# A lower bound for every wave function made of electron pairs in fixed orbitals: 6 electrons in 5 orbitals of [O=CH···H···NO]⁻ with H1 1.33 Å from C and 1.29 Å from N

The reacting complex [O=CH···H···NO]⁻, with H1 1.33 Å from C and 1.29 Å from N, in a straight line. Bond lengths in Å: C–O3 1.19. We keep 6 electrons in 5 localized RHF/6-31G* orbitals, and freeze the other 26. Filled in the mean field: 1 = σ(H1–N), 2 = π(C–O3), 3 = σ(H1–C). Empty: 4 = π*(C–O3), 5 = σ*(C–H1–N). Only h_pp and the Coulomb and exchange integrals are kept, as no others matter below.

H = Σ h_pq E_pq + ½ Σ (pq|rs) (E_pq E_rs − δ_qr E_ps), where E_pq = a†_p↑ a_q↑ + a†_p↓ a_q↓. It is defined by these rounded integrals, in millihartree, with h_pq = h_qp and (pq|rs) = (qp|rs) = (rs|pq). Any others are zero.
h11 = −2292, h22 = −2015, h33 = −2444, h44 = −1798, h55 = −1624
(11|11) = 775, (11|22) = 197, (11|33) = 351, (11|44) = 228, (11|55) = 542, (22|22) = 597, (22|33) = 361, (22|44) = 519, (22|55) = 295, (33|33) = 668, (33|44) = 473, (33|55) = 545, (44|44) = 561, (44|55) = 367, (55|55) = 624
(13|13) = 15, (14|14) = 1, (15|15) = 112, (23|23) = 14, (24|24) = 145, (25|25) = 4, (34|34) = 49, (35|35) = 115, (45|45) = 15

Proved bounds are rounded outwards, the gaps between them come from the printed numbers, and a number after “at most” is rounded up. Means, estimates and other approximate numbers below are rounded one at a time, so a list of them can miss its exact total in the last digit, and one that shows as zero may just be small.

Let E be the lowest energy of 6 electrons among states in which each of these orbitals is either empty or doubly occupied (seniority zero). They include perfect pairing, the antisymmetrized geminal power and pair coupled cluster in these orbitals, so a lower bound on E limits the expectation value of H in any of those wave functions.

## Pairs as hard-core bosons

Let b_p = a_p↓ a_p↑ and N_p = b_p†b_p, which is 0 or 1. The b of different orbitals commute, and b_p b_p† = 1 − N_p. On these states
H = Σ_p (2 h_pp + (pp|pp)) N_p + Σ_{p<q} (4 (pp|qq) − 2 K_pq) N_p N_q + Σ_{p<q} K_pq (b_p†b_q + b_q†b_p),
with K_pq = (pq|pq). Count departures from the mean-field state Φ by x_i = 1 − N_i for its filled orbitals and x_a = N_a for its empty ones. Then the first two sums are
D = −7884 + 1647 x1 + 1229 x2 + 1430 x3 + 1455 x4 + 2442 x5 + 788 x1x2 + 1374 x1x3 − 910 x1x4 − 1944 x1x5 + 1416 x2x3 − 1786 x2x4 − 1172 x2x5 − 1794 x3x4 − 1950 x3x5 + 1438 x4x5

## A trial state

Moving a pair from i to a raises D by some Δ. If that were the only excitation, it would have the amplitude −t, with t = K/(Δ/2 + √(Δ²/4 + K²)), and would lower the energy by K t. These are the main ones.

| i → a | K | Δ | t | K t |
| --- | --- | --- | --- | --- |
| 1 → 4 | 1 | 2192 | 0.000 | 0.0 |
| 1 → 5 | 112 | 2145 | 0.052 | 5.8 |
| 2 → 4 | 145 | 898 | 0.157 | 22.8 |
| 2 → 5 | 4 | 2499 | 0.002 | 0.0 |
| 3 → 4 | 49 | 1091 | 0.045 | 2.2 |
| 3 → 5 | 115 | 1922 | 0.060 | 6.9 |

Tuning the amplitudes numerically for the lowest energy gives
ψ = exp(−0.05 b5†b1 − 0.16 b4†b2 − 0.04 b4†b3 − 0.06 b5†b3) Φ.
Summing exactly over its 8 configurations gives ⟨x⟩ ≈ (0.002, 0.025, 0.005, 0.026, 0.006). D has the mean −7847.73 and the hops −73.47, both rounded up, so E ≤ −7921.2.

## A nearly linear bound on D

The squares will need a positive multiple of each x, so first get rid of most of D's products. They are large, but they are nearly those of the square of the total charge. With y_i = −x_i and y_a = x_a, the sum Σ y is zero, so we may subtract (Σ λ_p y_p)(Σ y). That takes λ_p + λ_q from the coefficient of each y_p y_q, and λ_p from that of x_p, as x² = x. If every y_p y_q had the same coefficient, taking each λ to be half of it would remove them all. In general we tune the λ numerically for the best final bound, together with the bounds on the products that remain. That tuning allows the square of any combination of the b, or of the b†, and not only the simpler squares in the next section. Tuning the λ, with general squares and nothing rounded, reaches a lower bound of about −7921.9 (computed, not proved). With
λ = (301, 343, 1073, 609, 829),
D = −7884 + 1346 x1 + 886 x2 + 357 x3 + 846 x4 + 1613 x5 + 144 x1x2 − 814 x1x5 − 834 x2x4 − 112 x3x4 − 48 x3x5
Drop the positive products. Bound each negative one by its own x, using x_p (1 − x_q) ≥ 0:
−814 x1x5 ≥ −814 x1, −834 x2x4 ≥ −834 x2, −112 x3x4 ≥ −112 x3, −48 x3x5 ≥ −48 x3
That leaves
D ≥ −7884 + 532 x1 + 52 x2 + 197 x3 + 846 x4 + 1613 x5

## Squares that vanish to first order

To first order in its amplitudes, a state like ψ is annihilated by B_i = b_i† + Σ_a t_ia b_a† and by B_a = b_a + Σ_i t_ia b_i. Subtract Σ z_p B_p†B_p from H. That removes the hop between i and a exactly if t_ia = K_ia/(z_i + z_a). The squares of the B also contain z_p x_p + r_p (1 − x_p), where r_p = Σ_q z_q t_pq², which we round up, and the r are what lowers the bound. A hop c between two filled or two empty orbitals becomes a square when |c| (x_p + x_q) is added, so that is taken from the x too. The z should be as large as all this allows. Subtracting μ Σ y trades the filled orbitals' coefficients against the empty ones'. The numerically tuned value μ = 396 leaves room for
z = (919, 448, 577, 449, 1208)
B1 = b1† + (1/1368) b4† + (112/2127) b5†
B2 = b2† + (145/897) b4† + (4/1656) b5†
B3 = b3† + (49/1026) b4† + (115/1785) b5†
B4 = b4 + (1/1368) b1 + (145/897) b2 + (49/1026) b3
B5 = b5 + (112/2127) b1 + (4/1656) b2 + (115/1785) b3

The squares' cross terms also change the hops between two filled or two empty orbitals, to c = K_pq − Σ_s z_s t_ps t_qs. The table below adds up their unrounded sizes for each orbital, and rounds up. The c are about
−0.2 for 1–2, 10.9 for 1–3, 10.3 for 2–3, 13.0 for 4–5

| orbital | coefficient of x, with μ | z | r | sizes of its leftover hops | what is left |
| --- | --- | --- | --- | --- | --- |
| 1 | 928 | 919 | 3.35 | 11.1 | 1.25 |
| 2 | 448 | 448 | 11.74 | 10.6 | 1.14 |
| 3 | 593 | 577 | 6.04 | 21.3 | 0.74 |
| 4 | 450 | 449 | 13.03 | 13.1 | 0.93 |
| 5 | 1217 | 1208 | 4.95 | 13.1 | 0.85 |

No leftover is negative. Hence E ≥ −7884 − 3.35 − 11.74 − 6.04 − 13.03 − 4.95 = −7923.11.

The lower bound is at most 2.0 below the upper bound. Evaluating each nonnegative part in ψ shows where that slack lies.

| part | slack |
| --- | --- |
| the squares for the filled orbitals | 0.1 |
| the squares for the empty orbitals | 0.2 |
| the squares for the leftover hops | 1.1 |
| the products that were dropped or bounded | 0.5 |
| the leftover terms in x, and rounding | 0.1 |

## Putting the other hops to work

A hop K between two filled or two empty orbitals was paid for by the plain square of b_p + b_q or its adjoint, which doesn't vanish on ψ. Use the square of B_p + B_q instead. It pays for part of the main hops as well, and should win back up to about K Σ_s (t_ps + t_qs)².

| hop | K | estimated gain |
| --- | --- | --- |
| 1–3 | 15 | 0.2 |
| 2–3 | 14 | 0.7 |
| 4–5 | 15 | 0.6 |

Do this for 1–3, 2–3 and 4–5. So subtract Σ Z_pq B_p†B_q, where the matrix Z has z on its diagonal and these K off it, and is positive definite. The amplitudes must now solve Σ_j Z_ij t_ja + Σ_b t_ib Z_ba = K_ia, and r_p = Σ t_pq Z_qs t_sp. With μ = 398, take
z = (928, 457, 593, 458, 1217)
B1 = b1† − 0.0003 b4† + 0.0518 b5†
B2 = b2† + 0.1578 b4† + 0.0005 b5†
B3 = b3† + 0.0436 b4† + 0.0627 b5†
B4 = b4 − 0.0003 b1 + 0.1578 b2 + 0.0436 b3
B5 = b5 + 0.0518 b1 + 0.0005 b2 + 0.0627 b3

The squares' cross terms also change the hops between two filled or two empty orbitals, to c = K_pq − Z_pq − Σ t_ps Z_su t_uq. The table below adds up their unrounded sizes for each orbital, and rounds up. The c are about
−0.1 for 1–2, −4.0 for 1–3, −3.3 for 2–3, −1.8 for 4–5

| orbital | coefficient of x, with μ | z | r | sizes of its leftover hops | what is left |
| --- | --- | --- | --- | --- | --- |
| 1 | 930 | 928 | 3.27 | 4.2 | 1.07 |
| 2 | 450 | 457 | 11.41 | 3.5 | 0.91 |
| 3 | 595 | 593 | 5.74 | 7.4 | 0.34 |
| 4 | 448 | 458 | 12.7 | 1.9 | 0.8 |
| 5 | 1215 | 1217 | 4.92 | 1.9 | 1.02 |

No leftover is negative. Rounding the amplitudes leaves hops between filled and empty orbitals whose sizes add up to at most 0.26. Hence E ≥ −7884 − 3.27 − 11.41 − 5.74 − 12.7 − 4.92 − 0.26 = −7922.3.

The lower bound is at most 1.1 below the upper bound. Evaluating each nonnegative part in ψ shows where that slack lies.

| part | slack |
| --- | --- |
| the squares for the filled orbitals | 0.0 |
| the squares for the empty orbitals | 0.1 |
| the squares for the leftover hops | 0.1 |
| the products that were dropped or bounded | 0.5 |
| the leftover terms in x, and rounding | 0.3 |
| rounding of the total and of the rows above | 0.1 |

## Testing a natural-orbital functional

Piris's functional PNOF7 prescribes the means of x_p x_q and b_p†b_q directly, without a wave function. Pair the orbitals as 2–4 and 3–5, and let φ_p = √(⟨x_p⟩(1 − ⟨x_p⟩)). The two orbitals of a pair are excited together, with ⟨b_i†b_a⟩ = −φ_i. Orbitals of different pairs are excited independently, and yet have ⟨b_p†b_q⟩ = −φ_p φ_q. With ⟨x⟩ = 0.026 and 0.004 for the pairs, which is near its minimum, and 0 for any other orbital, its energy is about −7915.3. That is above the proved bound, so this test doesn't rule these means out.

## Result

So −7922.3 ≤ E ≤ −7921.2 is proved for this Hamiltonian. The window is 1.1 millihartree wide, against the 37.2 by which the upper bound lies below the mean-field determinant. Diagonalizing in floating point gives E ≈ −7921.2, which isn't part of the proof.

# The same method for 6 electrons in 5 orbitals of [O=CH···H···NO]⁻ with H1 1.80 Å from C and 1.10 Å from N

The reacting complex [O=CH···H···NO]⁻, with H1 1.80 Å from C and 1.10 Å from N, in a straight line. Bond lengths in Å: C–O3 1.19. We keep 6 electrons in 5 localized RHF/6-31G* orbitals, and freeze the other 26. Filled in the mean field: 1 = σ(H1–N), 2 = π(C–O3), 3 = sp(C). Empty: 4 = π*(C–O3), 5 = σ*(H1–N). Only h_pp and the Coulomb and exchange integrals are kept, as no others matter below.

H = Σ h_pq E_pq + ½ Σ (pq|rs) (E_pq E_rs − δ_qr E_ps), where E_pq = a†_p↑ a_q↑ + a†_p↓ a_q↓. It is defined by these rounded integrals, in millihartree, with h_pq = h_qp and (pq|rs) = (qp|rs) = (rs|pq). Any others are zero.
h11 = −2384, h22 = −1946, h33 = −2157, h44 = −1711, h55 = −1503
(11|11) = 800, (11|22) = 181, (11|33) = 306, (11|44) = 209, (11|55) = 636, (22|22) = 601, (22|33) = 358, (22|44) = 514, (22|55) = 234, (33|33) = 622, (33|44) = 474, (33|55) = 403, (44|44) = 562, (44|55) = 283, (55|55) = 619
(13|13) = 10, (15|15) = 150, (23|23) = 15, (24|24) = 141, (25|25) = 2, (34|34) = 54, (35|35) = 66, (45|45) = 8

Let E be the lowest energy of 6 electrons among states in which each of these orbitals is either empty or doubly occupied (seniority zero).

## Pairs as hard-core bosons

On these states
H = Σ_p (2 h_pp + (pp|pp)) N_p + Σ_{p<q} (4 (pp|qq) − 2 K_pq) N_p N_q + Σ_{p<q} K_pq (b_p†b_q + b_q†b_p),
with K_pq = (pq|pq). Count departures from the mean-field state Φ by x_i = 1 − N_i for its filled orbitals and x_a = N_a for its empty ones. Then the first two sums are
D = −7621 + 2040 x1 + 1165 x2 + 1086 x3 + 1538 x4 + 2269 x5 + 724 x1x2 + 1204 x1x3 − 836 x1x4 − 2244 x1x5 + 1402 x2x3 − 1774 x2x4 − 932 x2x5 − 1788 x3x4 − 1480 x3x5 + 1116 x4x5

## A trial state

| i → a | K | Δ | t | K t |
| --- | --- | --- | --- | --- |
| 1 → 5 | 150 | 2065 | 0.072 | 10.8 |
| 2 → 4 | 141 | 929 | 0.148 | 20.9 |
| 2 → 5 | 2 | 2502 | 0.001 | 0.0 |
| 3 → 4 | 54 | 836 | 0.064 | 3.5 |
| 3 → 5 | 66 | 1875 | 0.035 | 2.3 |

Tuning the amplitudes numerically for the lowest energy gives
ψ = exp(−0.07 b5†b1 − 0.15 b4†b2 − 0.06 b4†b3 − 0.03 b5†b3) Φ.
Summing exactly over its 8 configurations gives ⟨x⟩ ≈ (0.005, 0.022, 0.004, 0.025, 0.006). D has the mean −7585.9 and the hops −72.0, both rounded up, so E ≤ −7657.9.

## A nearly linear bound on D

With y_i = −x_i and y_a = x_a, the sum Σ y is zero, so we may subtract (Σ λ_p y_p)(Σ y). Tuning the λ, with general squares and nothing rounded, reaches a lower bound of about −7658.5 (computed, not proved). With
λ = (229, 427, 975, 611, 505),
D = −7621 + 1811 x1 + 738 x2 + 111 x3 + 927 x4 + 1764 x5 + 68 x1x2 + 4 x1x4 − 1510 x1x5 − 736 x2x4 − 202 x3x4
Drop the positive products. Bound each negative one by its own x, using x_p (1 − x_q) ≥ 0:
−1510 x1x5 ≥ −1510 x1, −736 x2x4 ≥ −736 x2, −202 x3x4 ≥ −202 x3
That leaves
D ≥ −7621 + 301 x1 + 2 x2 − 91 x3 + 927 x4 + 1764 x5

## Squares that vanish to first order

Subtract Σ z_p B_p†B_p from H. That removes the hop between i and a exactly if t_ia = K_ia/(z_i + z_a). The numerically tuned value μ = 519 leaves room for
z = (819, 519, 414, 414, 1242)
B1 = b1† + (150/2061) b5†
B2 = b2† + (141/933) b4† + (2/1761) b5†
B3 = b3† + (54/828) b4† + (66/1656) b5†
B4 = b4 + (141/933) b2 + (54/828) b3
B5 = b5 + (150/2061) b1 + (2/1761) b2 + (66/1656) b3

The squares' cross terms also change the hops between two filled or two empty orbitals, to c = K_pq − Σ_s z_s t_ps t_qs. The table below adds up their unrounded sizes for each orbital, and rounds up. The c are about
−0.1 for 1–2, 6.4 for 1–3, 10.9 for 2–3, 6.8 for 4–5

| orbital | coefficient of x, with μ | z | r | sizes of its leftover hops | what is left |
| --- | --- | --- | --- | --- | --- |
| 1 | 820 | 819 | 6.58 | 6.6 | 0.98 |
| 2 | 521 | 519 | 9.46 | 11 | 0.46 |
| 3 | 428 | 414 | 3.74 | 17.3 | 0.44 |
| 4 | 408 | 414 | 13.62 | 6.9 | 0.72 |
| 5 | 1245 | 1242 | 5 | 6.9 | 1.1 |

No leftover is negative. Hence E ≥ −7621 − 6.58 − 9.46 − 3.74 − 13.62 − 5 = −7659.4.

The lower bound is at most 1.5 below the upper bound.

| part | slack |
| --- | --- |
| the squares for the filled orbitals | 0.1 |
| the squares for the empty orbitals | 0.3 |
| the squares for the leftover hops | 0.8 |
| the products that were dropped or bounded | 0.2 |
| the leftover terms in x, and rounding | 0.1 |

## Putting the other hops to work

A hop K between two filled or two empty orbitals was paid for by the plain square of b_p + b_q or its adjoint, which doesn't vanish on ψ. Use the square of B_p + B_q instead.

| hop | K | estimated gain |
| --- | --- | --- |
| 1–3 | 10 | 0.2 |
| 2–3 | 15 | 0.7 |
| 4–5 | 8 | 0.3 |

Do this for 1–3, 2–3 and 4–5. So subtract Σ Z_pq B_p†B_q, where the matrix Z has z on its diagonal and these K off it, and is positive definite. The amplitudes must now solve Σ_j Z_ij t_ja + Σ_b t_ib Z_ba = K_ia, and r_p = Σ t_pq Z_qs t_sp. With μ = 514, take
z = (817, 521, 418, 424, 1253)
B1 = b1† − 0.001 b4† + 0.0723 b5†
B2 = b2† + 0.1482 b4† + 0.0001 b5†
B3 = b3† + 0.0611 b4† + 0.0388 b5†
B4 = b4 − 0.001 b1 + 0.1482 b2 + 0.0611 b3
B5 = b5 + 0.0723 b1 + 0.0001 b2 + 0.0388 b3

The squares' cross terms also change the hops between two filled or two empty orbitals, to c = K_pq − Z_pq − Σ t_ps Z_su t_uq. The table below adds up their unrounded sizes for each orbital, and rounds up. The c are about
0.0 for 1–2, −3.5 for 1–3, −3.9 for 2–3, −1.1 for 4–5

| orbital | coefficient of x, with μ | z | r | sizes of its leftover hops | what is left |
| --- | --- | --- | --- | --- | --- |
| 1 | 815 | 817 | 6.55 | 3.6 | 0.95 |
| 2 | 516 | 521 | 9.32 | 4 | 0.32 |
| 3 | 423 | 418 | 3.51 | 7.5 | 1.01 |
| 4 | 413 | 424 | 13.28 | 1.1 | 1.18 |
| 5 | 1250 | 1253 | 4.96 | 1.1 | 0.86 |

No leftover is negative. Rounding the amplitudes leaves hops between filled and empty orbitals whose sizes add up to at most 0.26. Hence E ≥ −7621 − 6.55 − 9.32 − 3.51 − 13.28 − 4.96 − 0.26 = −7658.88.

The lower bound is at most 1.0 below the upper bound.

| part | slack |
| --- | --- |
| the squares for the filled orbitals | 0.0 |
| the squares for the empty orbitals | 0.3 |
| the squares for the leftover hops | 0.1 |
| the products that were dropped or bounded | 0.2 |
| the leftover terms in x, and rounding | 0.3 |
| rounding of the total and of the rows above | 0.1 |

## Testing a natural-orbital functional

Piris's functional PNOF7 prescribes the means of x_p x_q and b_p†b_q directly, without a wave function. Pair the orbitals as 1–5 and 2–4, and let φ_p = √(⟨x_p⟩(1 − ⟨x_p⟩)). With ⟨x⟩ = 0.005 and 0.022 for the pairs, which is near its minimum, and 0 for any other orbital, its energy is about −7653.0. That is above the proved bound, so this test doesn't rule these means out.

## Result

So, rounding outwards, −7658.9 ≤ E ≤ −7657.9 is proved for this Hamiltonian. The window is 1.0 millihartree wide, against the 36.9 by which the upper bound lies below the mean-field determinant. Diagonalizing in floating point gives E ≈ −7658.0, which isn't part of the proof.

# The same method for 6 electrons in 5 orbitals of [O=CH···H···NO]⁻ with H1 2.39 Å from C and 1.07 Å from N

The reacting complex [O=CH···H···NO]⁻, with H1 2.39 Å from C and 1.07 Å from N, in a straight line. Bond lengths in Å: C–O3 1.19. We keep 6 electrons in 5 localized RHF/6-31G* orbitals, and freeze the other 26. Filled in the mean field: 1 = σ(H1–N), 2 = π(C–O3), 3 = sp(C). Empty: 4 = π*(C–O3), 5 = σ*(H1–N). Only h_pp and the Coulomb and exchange integrals are kept, as no others matter below.

H = Σ h_pq E_pq + ½ Σ (pq|rs) (E_pq E_rs − δ_qr E_ps), where E_pq = a†_p↑ a_q↑ + a†_p↓ a_q↓. It is defined by these rounded integrals, in millihartree, with h_pq = h_qp and (pq|rs) = (qp|rs) = (rs|pq). Any others are zero.
h11 = −2256, h22 = −1877, h33 = −1960, h44 = −1618, h55 = −1351
(11|11) = 795, (11|22) = 154, (11|33) = 240, (11|44) = 173, (11|55) = 652, (22|22) = 604, (22|33) = 355, (22|44) = 512, (22|55) = 185, (33|33) = 608, (33|44) = 472, (33|55) = 297, (44|44) = 562, (44|55) = 216, (55|55) = 617
(13|13) = 4, (15|15) = 160, (23|23) = 14, (24|24) = 139, (25|25) = 1, (34|34) = 54, (35|35) = 35, (45|45) = 4

Let E be the lowest energy of 6 electrons among states in which each of these orbitals is either empty or doubly occupied (seniority zero).

## Pairs as hard-core bosons

On these states
H = Σ_p (2 h_pp + (pp|pp)) N_p + Σ_{p<q} (4 (pp|qq) − 2 K_pq) N_p N_q + Σ_{p<q} K_pq (b_p†b_q + b_q†b_p),
with K_pq = (pq|pq). Count departures from the mean-field state Φ by x_i = 1 − N_i for its filled orbitals and x_a = N_a for its empty ones. Then the first two sums are
D = −7219 + 2149 x1 + 1142 x2 + 968 x3 + 1568 x4 + 2059 x5 + 616 x1x2 + 952 x1x3 − 692 x1x4 − 2288 x1x5 + 1392 x2x3 − 1770 x2x4 − 738 x2x5 − 1780 x3x4 − 1118 x3x5 + 856 x4x5

## A trial state

| i → a | K | Δ | t | K t |
| --- | --- | --- | --- | --- |
| 1 → 5 | 160 | 1920 | 0.0828 | 13.2 |
| 2 → 4 | 139 | 940 | 0.1448 | 20.1 |
| 2 → 5 | 1 | 2463 | 0.000 | 0.0 |
| 3 → 4 | 54 | 756 | 0.071 | 3.8 |
| 3 → 5 | 35 | 1909 | 0.018 | 0.6 |

Tuning the amplitudes numerically for the lowest energy gives
ψ = exp(−0.08 b5†b1 − 0.14 b4†b2 − 0.07 b4†b3 − 0.02 b5†b3) Φ.
Summing exactly over its 8 configurations gives ⟨x⟩ ≈ (0.006, 0.019, 0.005, 0.024, 0.007). D has the mean −7184.43 and the hops −71.88, both rounded up, so E ≤ −7256.3.

## A nearly linear bound on D

With y_i = −x_i and y_a = x_a, the sum Σ y is zero, so we may subtract (Σ λ_p y_p)(Σ y). Tuning the λ, with general squares and nothing rounded, reaches a lower bound of about −7256.6 (computed, not proved). With
λ = (67, 507, 885, 625, 231),
D = −7219 + 2082 x1 + 635 x2 + 83 x3 + 943 x4 + 1828 x5 + 42 x1x2 − 1990 x1x5 − 638 x2x4 − 270 x3x4 − 2 x3x5
Drop the positive products. Bound each negative one by its own x, using x_p (1 − x_q) ≥ 0:
−1990 x1x5 ≥ −1990 x1, −638 x2x4 ≥ −638 x2, −270 x3x4 ≥ −270 x3, −2 x3x5 ≥ −2 x3
That leaves
D ≥ −7219 + 92 x1 − 3 x2 − 189 x3 + 943 x4 + 1828 x5

## Squares that vanish to first order

Subtract Σ z_p B_p†B_p from H. That removes the hop between i and a exactly if t_ia = K_ia/(z_i + z_a). The numerically tuned value μ = 576 leaves room for
z = (674, 570, 377, 377, 1253)
B1 = b1† + (160/1927) b5†
B2 = b2† + (139/947) b4† + (1/1823) b5†
B3 = b3† + (54/754) b4† + (35/1630) b5†
B4 = b4 + (139/947) b2 + (54/754) b3
B5 = b5 + (160/1927) b1 + (1/1823) b2 + (35/1630) b3

The squares' cross terms also change the hops between two filled or two empty orbitals, to c = K_pq − Σ_s z_s t_ps t_qs. The table below adds up their unrounded sizes for each orbital, and rounds up. The c are about
−0.1 for 1–2, 1.8 for 1–3, 10.0 for 2–3, 3.4 for 4–5

| orbital | coefficient of x, with μ | z | r | sizes of its leftover hops | what is left |
| --- | --- | --- | --- | --- | --- |
| 1 | 668 | 674 | 8.64 | 1.9 | 0.74 |
| 2 | 573 | 570 | 8.13 | 10.1 | 1.03 |
| 3 | 387 | 377 | 2.52 | 11.8 | 0.72 |
| 4 | 367 | 377 | 14.22 | 3.4 | 0.82 |
| 5 | 1252 | 1253 | 4.83 | 3.4 | 0.43 |

No leftover is negative. Hence E ≥ −7219 − 8.64 − 8.13 − 2.52 − 14.22 − 4.83 = −7257.34.

The lower bound is at most 1.1 below the upper bound.

| part | slack |
| --- | --- |
| the squares for the filled orbitals | 0.0 |
| the squares for the empty orbitals | 0.2 |
| the squares for the leftover hops | 0.6 |
| the products that were dropped or bounded | 0.1 |
| the leftover terms in x, and rounding | 0.1 |
| rounding of the total and of the rows above | 0.1 |

## Putting the other hops to work

A hop K between two filled or two empty orbitals was paid for by the plain square of b_p + b_q or its adjoint, which doesn't vanish on ψ. Use the square of B_p + B_q instead.

| hop | K | estimated gain |
| --- | --- | --- |
| 1–3 | 4 | 0.1 |
| 2–3 | 14 | 0.7 |
| 4–5 | 4 | 0.1 |

Do this for 1–3, 2–3 and 4–5. So subtract Σ Z_pq B_p†B_q, where the matrix Z has z on its diagonal and these K off it, and is positive definite. The amplitudes must now solve Σ_j Z_ij t_ja + Σ_b t_ib Z_ba = K_ia, and r_p = Σ t_pq Z_qs t_sp. With μ = 572, take
z = (670, 572, 379, 384, 1259)
B1 = b1† − 0.0006 b4† + 0.0829 b5†
B2 = b2† + 0.1444 b4† + 0.0001 b5†
B3 = b3† + 0.068 b4† + 0.021 b5†
B4 = b4 − 0.0006 b1 + 0.1444 b2 + 0.068 b3
B5 = b5 + 0.0829 b1 + 0.0001 b2 + 0.021 b3

The squares' cross terms also change the hops between two filled or two empty orbitals, to c = K_pq − Z_pq − Σ t_ps Z_su t_uq. The table below adds up their unrounded sizes for each orbital, and rounds up. The c are about
0.0 for 1–2, −2.2 for 1–3, −3.8 for 2–3, −0.6 for 4–5

| orbital | coefficient of x, with μ | z | r | sizes of its leftover hops | what is left |
| --- | --- | --- | --- | --- | --- |
| 1 | 664 | 670 | 8.66 | 2.3 | 0.36 |
| 2 | 569 | 572 | 8.01 | 3.9 | 1.11 |
| 3 | 383 | 379 | 2.35 | 6 | 0.35 |
| 4 | 371 | 384 | 13.96 | 0.6 | 0.36 |
| 5 | 1256 | 1259 | 4.79 | 0.6 | 1.19 |

No leftover is negative. Rounding the amplitudes leaves hops between filled and empty orbitals whose sizes add up to at most 0.11. Hence E ≥ −7219 − 8.66 − 8.01 − 2.35 − 13.96 − 4.79 − 0.11 = −7256.88.

The lower bound is at most 0.6 below the upper bound.

| part | slack |
| --- | --- |
| the squares for the filled orbitals | 0.0 |
| the squares for the empty orbitals | 0.2 |
| the squares for the leftover hops | 0.1 |
| the products that were dropped or bounded | 0.1 |
| the leftover terms in x, and rounding | 0.2 |

## Testing a natural-orbital functional

Piris's functional PNOF7 prescribes the means of x_p x_q and b_p†b_q directly, without a wave function. Pair the orbitals as 1–5 and 2–4, and let φ_p = √(⟨x_p⟩(1 − ⟨x_p⟩)). With ⟨x⟩ = 0.007 and 0.021 for the pairs, which is near its minimum, and 0 for any other orbital, its energy is about −7252.5. That is above the proved bound, so this test doesn't rule these means out.

## Result

So, rounding outwards, −7256.9 ≤ E ≤ −7256.3 is proved for this Hamiltonian. The window is 0.6 millihartree wide, against the 37.3 by which the upper bound lies below the mean-field determinant. Diagonalizing in floating point gives E ≈ −7256.4, which isn't part of the proof.